Tsirelson's bound for a Bell operator with 4 + 4 observables

Hermitian operators Aᵢ on one system and Bⱼ on another all square to 1. Let E₀ be the least mean of H over all such operators and all states. Does the bound for numbers ±1 still hold?
  (a) H = A₁(B₁ + B₂ + B₃) + A₂(B₁ + B₂ + 2B₃ + 2B₄) + A₃(B₁ + 2B₂ − 2B₃ − B₄) + A₄(2B₂ + 2B₃ + B₄)
  (b) H = A₁(B₁ + 2B₂ + B₃) + A₂(B₁ + B₂ − 2B₃ + 2B₄) + A₃(B₁ + 2B₂ − 2B₃ − B₄) + A₄(B₂ − B₃ − 2B₄)
  (c) H = A₁(B₁ + B₂ + 2B₃) + A₂(B₁ + 2B₂ + 2B₃ − 2B₄) + A₃(B₁ + B₂ + 2B₃ + B₄) + A₄(2B₂ − 2B₃ − B₄)

Bounds are rounded outwards (lower ones down, upper ones up). Percentages come from the rounded numbers as printed.

(a) Write H = Σ AᵢCᵢ. With numbers ±1, the best A's give −Σ|Cᵢ|, and B₁ = 1 loses nothing. The signs of the B's give Σ|Cᵢ| = 14 for ++++, 10 for +++−, 8 for ++−+, 10 for ++−−, 10 for +−++, 4 for +−+−, 4 for +−−+, 12 for +−−−. So classically H ≥ −14.

For operators, with braces for anticommutators,
  C₁² = 3 + {B₁, B₂} + {B₁, B₃} + {B₂, B₃}
  C₂² = 10 + {B₁, B₂} + 2{B₁, B₃} + 2{B₁, B₄} + 2{B₂, B₃} + 2{B₂, B₄} + 4{B₃, B₄}
  C₃² = 10 + 2{B₁, B₂} − 2{B₁, B₃} − {B₁, B₄} − 4{B₂, B₃} − 2{B₂, B₄} + 2{B₃, B₄}
  C₄² = 9 + 4{B₂, B₃} + 2{B₂, B₄} + 2{B₃, B₄}
Weights are chosen roughly in proportion to 1/√⟨Cᵢ²⟩ at a numerical minimum of ⟨H⟩. The anticommutators cancel or fit into squares: W = 2C₁² + C₂² + 2C₃² + C₄² = 45 + 7{B₁, B₂} + 10{B₃, B₄} = 79 − [7(B₁ − B₂)² + 10(B₃ − B₄)²] ≤ 79. As ⟨AᵢCᵢ⟩² ≤ ⟨Cᵢ²⟩, Cauchy–Schwarz gives ⟨H⟩² ≤ (1/2 + 1 + 1/2 + 1)·79 = 237, and E₀ ≥ −√237 ≥ −15.3949.

In a singlet, spin components along unit vectors a and b have the mean product −a·b, so an Aᵢ along Cᵢ gives minus its length. With Pauli matrices Z and X, take B₁ = Z, B₂ = Z, B₃ = (3/5)Z + (4/5)X, B₄ = (3/5)Z + (4/5)X. Then
  C₁ = (13/5)Z + (4/5)X, of length √185/5
  C₂ = (22/5)Z + (16/5)X, of length 2√185/5
  C₃ = (6/5)Z − (12/5)X, of length 6√5/5
  C₄ = (19/5)Z + (12/5)X, of length √505/5
and ⟨H⟩ ≤ −15.3386, which breaks the classical bound.

Hence −15.3949 ≤ E₀ ≤ −15.3386, a gap of 4.2% of the trial state's violation of the classical bound (15.3386 − 14 = 1.3386).

(b) The signs of the B's give Σ|Cᵢ| = 8 for ++++, 10 for +++−, 12 for ++−+, 14 for ++−−, 8 for +−++, 6 for +−+−, 8 for +−−+, 6 for +−−−. So classically H ≥ −14.

For operators,
  C₁² = 6 + 2{B₁, B₂} + {B₁, B₃} + 2{B₂, B₃}
  C₂² = 10 + {B₁, B₂} − 2{B₁, B₃} + 2{B₁, B₄} − 2{B₂, B₃} + 2{B₂, B₄} − 4{B₃, B₄}
  C₃² = 10 + 2{B₁, B₂} − 2{B₁, B₃} − {B₁, B₄} − 4{B₂, B₃} − 2{B₂, B₄} + 2{B₃, B₄}
  C₄² = 6 − {B₂, B₃} − 2{B₂, B₄} + 2{B₃, B₄}
Then W = 6C₁² + 3C₂² + 2C₃² + 4C₄² = 110 + 19{B₁, B₂} − 4{B₁, B₃} + 4{B₁, B₄} − 6{B₂, B₃} − 6{B₂, B₄} = 172 − [2(−2B₁ + 3B₂ + B₄)² + (2/5)(2B₁ + 3B₂ + 5B₃)² + (47/5)(B₁ − B₂)²] ≤ 172. So ⟨H⟩² ≤ (1/6 + 1/3 + 1/2 + 1/4)·172 = 215, and E₀ ≥ −√215 ≥ −14.6629.

Take B₁ = Z, B₂ = Z, B₃ = −Z, B₄ = −(1/2)Z − (√3/2)X. Then
  C₁ = 2Z, of length 2
  C₂ = 3Z − √3 X, of length 2√3
  C₃ = (11/2)Z + (√3/2)X, of length √31
  C₄ = 3Z + √3 X, of length 2√3
and ⟨H⟩ = −2 − 4√3 − √31 ≤ −14.4959, which breaks the classical bound.

Hence −14.6629 ≤ E₀ ≤ −14.4959, a gap of 34% of the trial state's violation of the classical bound (14.4959 − 14 = 0.4959).

(c) The signs of the B's give Σ|Cᵢ| = 13 for ++++, 15 for +++−, 5 for ++−+, 9 for ++−−, 11 for +−++, 9 for +−+−, 9 for +−−+, 7 for +−−−. So classically H ≥ −15.

For operators,
  C₁² = 6 + {B₁, B₂} + 2{B₁, B₃} + 2{B₂, B₃}
  C₂² = 13 + 2{B₁, B₂} + 2{B₁, B₃} − 2{B₁, B₄} + 4{B₂, B₃} − 4{B₂, B₄} − 4{B₃, B₄}
  C₃² = 7 + {B₁, B₂} + 2{B₁, B₃} + {B₁, B₄} + 2{B₂, B₃} + {B₂, B₄} + 2{B₃, B₄}
  C₄² = 9 − 4{B₂, B₃} − 2{B₂, B₄} + 2{B₃, B₄}
Then W = 3C₁² + 2C₂² + 3C₃² + 4C₄² = 101 + 10{B₁, B₂} + 16{B₁, B₃} − {B₁, B₄} + 4{B₂, B₃} − 13{B₂, B₄} + 6{B₃, B₄} = 177 − [(2/7)(−8B₁ − 2B₂ + 7B₃ − 3B₄)² + (1/266)(−41B₁ + 79B₂ + 38B₄)² + (91/38)(B₁ − B₂)²] ≤ 177. So ⟨H⟩² ≤ (1/3 + 1/2 + 1/3 + 1/4)·177 = 1003/4, and E₀ ≥ −√1003/2 ≥ −15.8351.

Take B₁ = Z, B₂ = (12/13)Z + (5/13)X, B₃ = (12/13)Z − (5/13)X, B₄ = −(3/5)Z − (4/5)X. Then
  C₁ = (49/13)Z − (5/13)X, of length √2426/13
  C₂ = (383/65)Z + (8/5)X, of length 17√545/65
  C₃ = (206/65)Z − (77/65)X, of length √48365/65
  C₄ = (3/5)Z + (152/65)X, of length √985/13
and ⟨H⟩ ≤ −15.6920, which breaks the classical bound.

Hence −15.8351 ≤ E₀ ≤ −15.6920, a gap of 21% of the trial state's violation of the classical bound (15.692 − 15 = 0.692).